Classical Heisenberg spins on the spinel cation lattice, with J₁, J₂, J₃ and J₅

The infinite spinel cation lattice has sites (1,1,−3), (3,−1,−1) of type A and (0,0,0), (2,2,0), (2,0,2), (0,2,2) of type B, repeated with periods (4,4,0), (4,0,4) and (0,4,4), with metric R² = x² + y² + z². Each site has a classical unit vector S in three dimensions, and H = Σ J Sᵢ·Sⱼ, counting each pair once, with couplings labelled by symmetry class.

class | R² | example | pairs per site
1 | 8 | (0,0,0) to (2,2,0), B–B | 2
2 | 11 | (−3,1,1) to (0,0,0), A–B | 4
3 | 12 | (−1,3,−1) to (−3,1,1), A–A | 2/3
5 | 27 | (5,1,1) to (0,0,0), A–B | 4

Bound the ground-state energy per site, E₀, for (J₁, J₂, J₃, J₅) = (−5, 4, 2, 1), (12, 2, 4, 7), (8, 5, −3, −2) and (6, 1, −2, −1).

Decimal bounds are rounded outwards (lower ones down, upper ones up). Gaps come from the printed bounds.

The Luttinger–Tisza method relaxes |S| = 1 on every site to ⟨|S|²⟩ = 1 on average. The energy is then a quadratic form in Fourier modes, so E₀ ≥ min λ(k), where λ is the lowest eigenvalue of Λ = ½ Σ J e^(ik·r), summed over the separations r from one sublattice to another. Here k·r = ux + vy + wz, and the sublattices are those of (1,1,−3), (3,−1,−1), (0,0,0), (0,2,2), (2,0,2) and (2,2,0). The nonzero upper entries are
Λ₁₂ = 2J₃(cos 2u cos 2v cos 2w + i sin 2u sin 2v sin 2w)
Λ₁₃ = (1/2)J₂(e^(i(3u−v−w)) + e^(i(−u+3v−w)) + e^(i(−u−v+3w))) + (1/2)J₅(e^(i(−u−v−5w)) + e^(i(−u−5v−w)) + e^(i(−5u−v−w)))
Λ₁₄ = (1/2)J₂(e^(i(3u+v+w)) + e^(i(−u+v−3w)) + e^(i(−u−3v+w))) + (1/2)J₅(e^(i(−u+5v+w)) + e^(i(−u+v+5w)) + e^(i(−5u+v+w)))
Λ₁₅ = (1/2)J₂(e^(i(u+3v+w)) + e^(i(u−v−3w)) + e^(i(−3u−v+w))) + (1/2)J₅(e^(i(5u−v+w)) + e^(i(u−v+5w)) + e^(i(u−5v+w)))
Λ₁₆ = (1/2)J₂(e^(i(u+v+3w)) + e^(i(u−3v−w)) + e^(i(−3u+v−w))) + (1/2)J₅(e^(i(5u+v−w)) + e^(i(u+5v−w)) + e^(i(u+v−5w)))
Λ₂₃ = (1/2)J₂(e^(i(u+v−3w)) + e^(i(u−3v+w)) + e^(i(−3u+v+w))) + (1/2)J₅(e^(i(5u+v+w)) + e^(i(u+5v+w)) + e^(i(u+v+5w)))
Λ₂₄ = (1/2)J₂(e^(i(u+3v−w)) + e^(i(u−v+3w)) + e^(i(−3u−v−w))) + (1/2)J₅(e^(i(5u−v−w)) + e^(i(u−v−5w)) + e^(i(u−5v−w)))
Λ₂₅ = (1/2)J₂(e^(i(3u+v−w)) + e^(i(−u+v+3w)) + e^(i(−u−3v−w))) + (1/2)J₅(e^(i(−u+5v−w)) + e^(i(−u+v−5w)) + e^(i(−5u+v−w)))
Λ₂₆ = (1/2)J₂(e^(i(3u−v+w)) + e^(i(−u+3v+w)) + e^(i(−u−v−3w))) + (1/2)J₅(e^(i(−u−v+5w)) + e^(i(−u−5v+w)) + e^(i(−5u−v+w)))
Λ₃₄ = J₁ cos(2v+2w)
Λ₃₅ = J₁ cos(2u+2w)
Λ₃₆ = J₁ cos(2u+2v)
Λ₄₅ = J₁ cos(2u−2v)
Λ₄₆ = J₁ cos(2u−2w)
Λ₅₆ = J₁ cos(2v−2w)

Symmetric points of the zone, with some exact eigenvalues, are:
k₁ = (0°, 0°, 0°): −2J₃, −J₁ (×3), and two more
k₂ = (45°, 0°, 0°): −J₁ (×2), and four more
k₃ = (45°, 22.5°, 0°): J₁ (×2), and four more
k₄ = (22.5°, 22.5°, 22.5°): −J₁ (×2), and four more

For (−5, 4, 2, 1), in terms of each class's mean C = ⟨Sᵢ·Sⱼ⟩, the energy per site is E = −10C₁ + 16C₂ + (4/3)C₃ + 4C₅ ≥ −94/3. A squared sum of the spins a, b, c, … of a cluster is never negative, and averaging it over the cluster's symmetry images constrains these means. Brackets give the classes of its pairs. Elaborate squares can do better than simple ones, but are listed only where they match the best bound from λ.
On the triangle a (3,−1,−1), b (0,0,0), c (5,1,1) [ab in class 2; ac in 3; bc in 5], ⟨|a + 2b + c|²⟩ = 6 + 4C₂ + 2C₃ + 4C₅, so L₁ = 3 + 2C₂ + C₃ + 2C₅ ≥ 0. So E + 86/3 = (4/3)L₁ + 10(1 − C₁) + (40/3)(1 + C₂) + (4/3)(1 + C₅) ≥ 0.
In floating point, λ = −28.7433, −8.0902, −5, −11.4314 at the symmetric points. The least found is −28.7433, at k₁. That is weaker than the bound so far. The eigenvector at (0°, 0°, 0°) would need |S|² in about the ratio 0.84 : 0.84 : 1 : 1 : 1 : 1 on the sublattices.
Lyons and Kaplan fix ⟨|S|²⟩ on each type of site, so a shift of Λ’s diagonal that sums to zero costs unit spins nothing. Adding −8/3 on A and 4/3 on B lifts the least λ to −86/3, at k₁.
Collinear spins at azimuth k·r + φ on the site at r (one φ for each sublattice), with k = (0°, 0°, 0°), φ = (0°, 0°, 180°, 180°, 180°, 180°), all at polar angle 90° (as whenever none is given), have C = (1, −1, 1, −1) and E = −86/3. So E₀ = −86/3. Relative to the size of the upper bound, the gaps were 9.3% (bonds) and 0 (squares).

For (12, 2, 4, 7), E = 24C₁ + 8C₂ + (8/3)C₃ + 28C₅ ≥ −188/3.
On the sites of L₁, ⟨|a + b + 2c|²⟩ = 6 + 2C₂ + 4C₃ + 4C₅, so L₂ = 3 + C₂ + 2C₃ + 2C₅ ≥ 0.
On the tetrahedron a (0,0,0), b (2,2,0), c (−3,1,1), d (2,0,2) [ab, ad, bd in 1; ac in 2; bc, cd in 5], ⟨|a + b + c + d|²⟩ = 4 + 6C₁ + 2C₂ + 4C₅, so L₃ = 2 + 3C₁ + C₂ + 2C₅ ≥ 0.
On the sites of L₁, L₄ = ⟨|a + b + c|²⟩ = 3 + 2C₂ + 2C₃ + 2C₅ ≥ 0.
On (0,0,0), (5,1,1), (0,2,2) [ac in 1; ab, bc in 5], L₅ = ⟨|a + b + c|²⟩ = 3 + 2C₁ + 4C₅ ≥ 0. So E + 155/6 = (1/3)L₂ + (17/3)L₃ + L₄ + (7/2)L₅ ≥ 0.
Here λ = −18.6694, −12, −13.8102, −12 at the symmetric points. The least found is −23.2044, at k = (10.9°, 10.9°, 10.9°). A grid of N steps along each reciprocal period misses at most B(2π/N)²/8, where B sums bounds on Λ's second derivatives in those phases. With B = 4833/64, the grids N = 8, 64, 8192 (refined only where needed, in interval arithmetic) have the least λ = −23.1897, −23.1939, −23.20437, and so prove E₀ ≥ −29.1, −23.285, −23.2044, in 7 s. The eigenvector there would need |S|² = (1.459, 1.459, 2.218, 0.288, 0.288, 0.288) on the sublattices.
Adding 90/13 on A and −45/13 on B lifts the least λ to −22.4271, at k = (10.5°, 10.5°, 10.5°). With B = 4833/64, the grid N = 8192 has the least λ = −22.4271, and so proves E₀ ≥ −22.4272, in 7 s. The eigenvector there would need |S|² = (1.000, 1.000, 2.935, 0.355, 0.355, 0.355) on the sublattices.
Coplanar spins with k = (0°, 0°, 17.2°), φ = (0°, 180°, −90°, 90°, 90°, −90°) have C = (−0.2167, 0.0641, −0.8251, −0.5297) and E ≤ −21.7198. So −22.4272 ≤ E₀ ≤ −21.7198. The gaps were 189% (bonds), 19% (squares), 6.8% (Luttinger–Tisza) and 3.3% (Lyons–Kaplan).

For (8, 5, −3, −2), E = 16C₁ + 20C₂ − 2C₃ − 8C₅ ≥ −46.
On the tetrahedron a (3,−1,−1), b (0,0,0), c (2,2,0), d (2,0,2) [bc, bd, cd in 1; ab, ac, ad in 2], ⟨|a + b + c + d|²⟩ = 4 + 6C₁ + 6C₂, so L₆ = 2 + 3C₁ + 3C₂ ≥ 0.
On the sites of L₃, L₇ = ⟨|a − b + 2c − d|²⟩ = 7 − 2C₁ + 4C₂ − 8C₅ ≥ 0.
On the sites of L₁, L₈ = ⟨|a + b − c|²⟩ = 3 + 2C₂ − 2C₃ − 2C₅ ≥ 0.
On the sites of L₅, L₉ = ⟨|a − b + c|²⟩ = 3 + 2C₁ − 4C₅ ≥ 0. So E + 56/3 = (16/3)L₆ + (1/2)L₇ + L₈ + (1/2)L₉ ≥ 0.
Here λ = −10.6723, −8, −12.0623, −16.4248 at the symmetric points. The least found is −16.4248, at k₄. With B = 1089/32, the grids N = 8, 64, 8192 each have the least λ = −16.4248, and so prove E₀ ≥ −19.1, −16.466, −16.4249, in 5 s. The eigenvector at (22.5°, 22.5°, 22.5°) would need |S|² = (1.65, 1.65, 2.70, 0, 0, 0) on the sublattices.
Adding 199/50 on A and −199/100 on B lifts the least λ to −15.6703, at k = (26.3°, 26.3°, 12.6°). With B = 1089/32, the grid N = 8192 has the least λ = −15.67026, and so proves E₀ ≥ −15.6703, in 20 s. The eigenvector there would need |S|² in about the ratio 0.37 : 0.37 : 1 : 0.08 : 0.08 : 0.34 on the sublattices.
Coplanar spins with k = (25.9°, 64.1°, 8.9°), φ = (0°, −150.8°, 161.2°, 104.6°, −75.4°, −132°) have C = (−0.32093, −0.26383, 0.40995, 0.26161) and E ≤ −13.3242. Noncoplanar spins with k = (13.9°, 31.1°, 22.5°), φ = (0°, −45°, 157.5°, 157.5°, −22.5°, 180°) and polar angles (101°, 101°, 93.7°, 107.5°, 107.5°, 0°) have C = (−0.308347, −0.278418, 0.433944, 0.246548) and E ≤ −13.3421. Noncoplanar spins, optimized in the 24-site cell with periods (4,0,4), (4,8,−4), (−4,8,4) (directions not listed), have C = (−1/6, −0.353553, 1/2, 0.353553) and E ≤ −13.5661. So −15.6703 ≤ E₀ ≤ −13.5661. The gaps were 239% (bonds), 38% (squares), 21% (Luttinger–Tisza) and 16% (Lyons–Kaplan).

For (6, 1, −2, −1), E = 12C₁ + 4C₂ − (4/3)C₃ − 4C₅ ≥ −64/3.
On the regular tetrahedron a (0,0,0), b (2,2,0), c (2,0,2), d (0,2,2) [all pairs in class 1], ⟨|a + b + c + d|²⟩ = 4 + 12C₁, so L₁₀ = 1 + 3C₁ ≥ 0. So E + 76/9 = (8/9)L₆ + (2/3)L₈ + (2/3)L₉ + (8/3)L₁₀ ≥ 0.
Here λ = −6, −6, −6.6056, −6 at the symmetric points. The least found is −7.2339, at k = (27.4°, 27.4°, 0°). With B = 657/32, the grids N = 8, 64, 8192 have the least λ = −7.1917, −7.2333, −7.2339, and so prove E₀ ≥ −8.8, −7.259, −7.2340, in 10 s. The eigenvector there would need |S|² = (0.53, 0.53, 1.94, 0.53, 0.53, 1.94) on the sublattices.
Adding −12/7 on A and 6/7 on B lifts the least λ to −7.0094, at k = (26.5°, 26.5°, 0°). With B = 657/32, the grid N = 8192 has the least λ = −7.0094, and so proves E₀ ≥ −7.0095, in 20 s. The eigenvector there would need |S|² = (1.00, 1.00, 1.57, 0.43, 0.43, 1.57) on the sublattices.
Coplanar spins with k = (0°, 65.9°, 24.1°), φ = (0°, 180°, 138.2°, −138.2°, −90°, 90°) have C = (−1/3, −0.2469434, 0.4442655, 0.2469434) and E ≤ −6.5679. So −7.0095 ≤ E₀ ≤ −6.5679. The gaps were 225% (bonds), 29% (squares), 10% (Luttinger–Tisza) and 6.7% (Lyons–Kaplan).